Density-matrix bounds for MgCl⁺ as its bond stretches, (6e, 7o)

The bond length is set to r = 1.8, 2.15, 2.6, 3.1, 3.7, 4.3 and 5.4 Å. At each point H is the Coulomb Hamiltonian of 6 electrons in the 7 natural orbitals of a ¹A₁ CASSCF/def2-SVP solution, with 11 inner orbitals (7 a₁, 2 b₁, 2 b₂) kept full. This finite model is defined by its integrals in double precision, and its lower bounds say nothing about the continuum.

Orbitals at 2.15 Å (C2v labels; main atomic weights; outer means beyond the valence shells):
1 (b₁), 2 (b₂): Cl 3pπ
3 (a₁): σ on Cl; Cl 3p 77%, Cl 3s 15%
4 (a₁): outer σ
5 (b₁), 6 (b₂): outer Cl dπ
7 (a₁): outer Cl dδ

E(r) is H's lowest singlet eigenvalue, in millihartree (mEh) from −658.681 hartree. The correlation energy will mean its depth below the restricted Hartree–Fock solution of H that is reached from Φ, the closed-shell determinant of these orbitals with most weight in that state. How do the lower bounds hold up along this path, and do MP2 or coupled cluster fall below them?

Energy bounds are rounded outwards (lower ones down, upper ones up), and MP2, CCSD and CCSD(T) energies towards E. The bounds' gaps, and the percentages that follow, come from the printed numbers.

⟨H⟩ is linear in the one- and two-electron density matrices (the moments), so its minimum under conditions that every state obeys is a lower bound, here certified in interval arithmetic. The minimizing moments are called the optimum. With annihilators a, occupations n = a†a and their total N, ⟨B†B⟩ ≥ 0 for any linear combination B of monomials aa (D), a†a† (Q) or a†a (G). For aaa (T1) or a†aa (T2), the three-electron terms cancel in ⟨B†B + BB†⟩ ≥ 0. The moments are spin-invariant, and obey the sum rules ⟨X(N − 6)⟩ = ⟨XS_z⟩ = 0 for X = 1 or a†a.

Full CI gives the trial state Ψ (¹A₁), which is numerically exact, so the gaps below are the lower bounds' own slack.
r | natural occupations | weight of Φ | correlation energy | E ≤
1.8 Å | 1.98 1.98 1.97 0.02 0.02 0.01 0.01 | 0.97 | 65.0 | −7.107
2.15 Å | 1.98 1.98 1.97 0.02 0.02 0.02 0.01 | 0.97 | 65.2 | −65.044
2.6 Å | 1.98 1.98 1.97 0.03 0.02 0.02 0.01 | 0.97 | 65.7 | −28.928
3.1 Å | 1.99 1.99 1.73 0.27 0.01 0.01 0.01 | 0.85 | 78.6 | 24.015
3.7 Å | 1.99 1.99 1.34 0.66 0.01 0.01 0.01 | 0.66 | 122 | 41.971
4.3 Å | 1.99 1.99 1.15 0.85 0.01 0.01 0.01 | 0.57 | 155 | 45.781
5.4 Å | 1.99 1.99 1.02 0.97 0.01 0.01 0.01 | 0.51 | 186 | 46.544

Lower bounds, with each gap as a share of the correlation energy:
r | DQ | DQG | DQG+T1 | DQG+T1+T2
1.8 Å | −262 (392%) | −18.90 (18%) | −9.33 (3.4%) | −7.214 (0.16%)
2.15 Å | −325 (399%) | −77.63 (19%) | −67.66 (4.0%) | −65.160 (0.18%)
2.6 Å | −285 (390%) | −42.42 (21%) | −32.20 (5.0%) | −29.060 (0.20%)
3.1 Å | −130.0 (196%) | 13.81 (13%) | 18.03 (7.6%) | 23.884 (0.17%)
3.7 Å | −69.9 (92%) | 31.22 (8.8%) | 35.16 (5.6%) | 41.815 (0.13%)
4.3 Å | −62.8 (70%) | 34.40 (7.3%) | 38.34 (4.8%) | 45.617 (0.11%)
5.4 Å | −58.3 (56%) | 35.64 (5.9%) | 39.43 (3.8%) | 46.390 (0.083%)
mean seconds | 0.06 | 0.1 | 0.2 | 1.0

Next is the DQG optimum, uncertified. An eigenvalue is the least value of a condition's mean square over B with coefficients of norm 1 (– if above −10⁻⁵). At 3.7 Å, 4.3 Å and 5.4 Å another singlet is so close that the optimum may resemble a mixture of states.
r | DQG gap | largest difference from Ψ's occupations | T1 eigenvalue | T2 eigenvalue | gap closed by T1
1.8 Å | 11.793 | 0.0051 | −0.0053 | −0.0092 | 81%
2.15 Å | 12.586 | 0.0059 | −0.0052 | −0.0088 | 79%
2.6 Å | 13.492 | 0.0058 | −0.0046 | −0.0085 | 76%
3.1 Å | 10.205 | 0.014 | −0.0055 | −0.0066 | 41%
3.7 Å | 10.751 | 0.18 | −0.0054 | −0.0060 | 37%
4.3 Å | 11.381 | 0.23 | −0.0055 | −0.0061 | 35%
5.4 Å | 10.904 | 0.16 | −0.0052 | −0.0056 | 35%

At 2.15 Å, Ψ has the leading weights |2220000⟩ 0.970, |1211100⟩ 0.0041, |2111010⟩ 0.0041 (digits are occupations of that point's natural orbitals, in order). The DQG optimum violates T1, for example on orbitals 1, 2 [Cl 3pπ] and 7 [outer Cl dδ]. For B = a₇↑a₂↑a₁↑ (braces are anticommutators), {B†, B} = n₁↑n₂↑n₇↑ + (1−n₁↑)(1−n₂↑)(1−n₇↑) = 1 − n₁↑ − n₂↑ − n₇↑ + n₁↑n₂↑ + n₁↑n₇↑ + n₂↑n₇↑ has the mean 0.001 in Ψ, but −0.003 in that optimum. Alone, this inequality gives E ≥ −76.91, closing 5.7% of the gap.

That optimum also violates T2, for example on orbitals 1 [Cl 3pπ], 3 [σ on Cl], 5 [outer Cl dπ] and 7 [outer Cl dδ]. Take B₁ = a†₇↓a₅↓a₁↑ and B₂ = a†₇↓a₇↑a₃↓.
rounded mean of | Ψ | DQG
{B₁†, B₁} = n₁↑n₅↓(1−n₇↓) + (1−n₁↑)(1−n₅↓)n₇↓ = n₇↓ + n₁↑n₅↓ − n₁↑n₇↓ − n₅↓n₇↓ | 0.0068 | 0.0074
{B₂†, B₂} = n₃↓n₇↑(1−n₇↓) + (1−n₃↓)(1−n₇↑)n₇↓ | 0.0022 | −0.0002
{B₁†, B₂} = [(1−n₇↓) + n₇↓]a†₁↑a†₅↓a₇↑a₃↓ = a†₁↑a†₅↓a₇↑a₃↓ | 0.0020 | 0.0034
The last column's −0.0002 for B₂ is already impossible, and the cross term makes it worse. For B = B₁ − 2B₂, ⟨B†B + BB†⟩ = 0.0074 − 4×0.0002 − 4×0.0034 = −0.0070, against 0.0076 in Ψ. Alone, this 2×2 block gives E ≥ −77.39, closing 1.9% of the gap.

At 2.6 Å, where the DQG gap is largest in mEh, Ψ has the leading weights |2220000⟩ 0.967, |2202000⟩ 0.0070, |1211100⟩ 0.0048. The DQG optimum violates T1, for example on orbitals 1, 2 [Cl 3pπ] and 7 [outer Cl dδ]. For B = a₇↑a₂↑a₁↑, {B†, B} = n₁↑n₂↑n₇↑ + (1−n₁↑)(1−n₂↑)(1−n₇↑) = 1 − n₁↑ − n₂↑ − n₇↑ + n₁↑n₂↑ + n₁↑n₇↑ + n₂↑n₇↑ has the mean 0.001 in Ψ, but −0.002 in that optimum. Alone, this inequality gives E ≥ −41.30, closing 8.3% of the gap.

That optimum also violates T2, for example on orbitals 1, 2 [Cl 3pπ], 5, 6 [outer Cl dπ] and 7 [outer Cl dδ]. Take B₁ = a†₅↑a₇↑a₂↑ and B₂ = a†₆↑a₇↑a₁↑.
rounded mean of | Ψ | DQG
{B₁†, B₁} = n₂↑(1−n₅↑)n₇↑ + (1−n₂↑)n₅↑(1−n₇↑) = n₅↑ − n₂↑n₅↑ + n₂↑n₇↑ − n₅↑n₇↑ | 0.0029 | −0.0001
{B₂†, B₂} = n₁↑(1−n₆↑)n₇↑ + (1−n₁↑)n₆↑(1−n₇↑) | 0.0029 | −0.0001
{B₁†, B₂} = −[n₇↑ + (1−n₇↑)]a†₂↑a†₆↑a₅↑a₁↑ = −a†₂↑a†₆↑a₅↑a₁↑ | 0.0001 | 0.0014
The last column's −0.0001 for B₁ is already impossible, and the cross term makes it worse. For B = B₁ − B₂, ⟨B†B + BB†⟩ = −0.0001 − 0.0001 − 2×0.0014 = −0.0030, against 0.0056 in Ψ. Alone, this 2×2 block gives E ≥ −42.17, closing 1.9% of the gap.

At 5.4 Å, Ψ has the leading weights |2220000⟩ 0.505, |2202000⟩ 0.480, |2211000⟩ 0.0030. The DQG optimum violates T1, for example on orbitals 1 [Cl 3pπ], 3 [σ] and 7 [outer Cl dπ]. For B = a₇↑a₃↑a₁↑, {B†, B} = n₁↑n₃↑n₇↑ + (1−n₁↑)(1−n₃↑)(1−n₇↑) = 1 − n₁↑ − n₃↑ − n₇↑ + n₁↑n₃↑ + n₁↑n₇↑ + n₃↑n₇↑ has the rounded mean 0.000 in Ψ, but −0.002 in that optimum. Alone, this inequality gains next to nothing.

MP2, CCSD (iterated from the CISD amplitudes) and CCSD(T) are floating-point values for the same H, on the restricted Hartree–Fock solution that Φ relaxes to. A value below a lower bound is marked with the first rung that shows it. Unmarked values lie above E.
r | HOMO–LUMO gap (hartree) | MP2 | CCSD | CCSD(T)
1.8 Å | 1.21 | 2.1 | −6.912 | −7.006
2.15 Å | 1.07 | −56.4 | −64.850 | −64.922
2.6 Å | 0.82 | −20.8 | −28.71 | −28.772
3.1 Å | 0.29 | 48.5 | 25.29 | 24.181
3.7 Å | 0.19 | 91.8 | 44.6 | 41.44 < DQG+T1+T2
4.3 Å | 0.15 | 101.8 | 49.0 | 44.34 < DQG+T1+T2
5.4 Å | 0.10 | 79.9 | 50.1 | 44.2 < DQG+T1+T2
CCSD(T) is below this H's exact energy at 3.7 Å, 4.3 Å and 5.4 Å, at 5.4 Å by at least 46.390 − 44.2 = 2.19 mEh (1.2% of the correlation energy).

One point's lower bound and another's upper bound enclose E(5.4 Å) − E(2.15 Å), which the trial energies put at 111.588.
conditions | at least | at most | width over that
DQG | 35.64 − (−65.044) = 100.684 | 46.544 − (−77.63) = 124.174 | 21%
DQG+T1 | 39.43 − (−65.044) = 104.474 | 46.544 − (−67.66) = 114.204 | 8.7%
DQG+T1+T2 | 46.390 − (−65.044) = 111.434 | 46.544 − (−65.160) = 111.704 | 0.24%
DQG proves that 2.15 Å is the lowest of these points in this orbital space, whereas DQ cannot rule out 1.8 Å, 2.6 Å, 3.1 Å or 3.7 Å.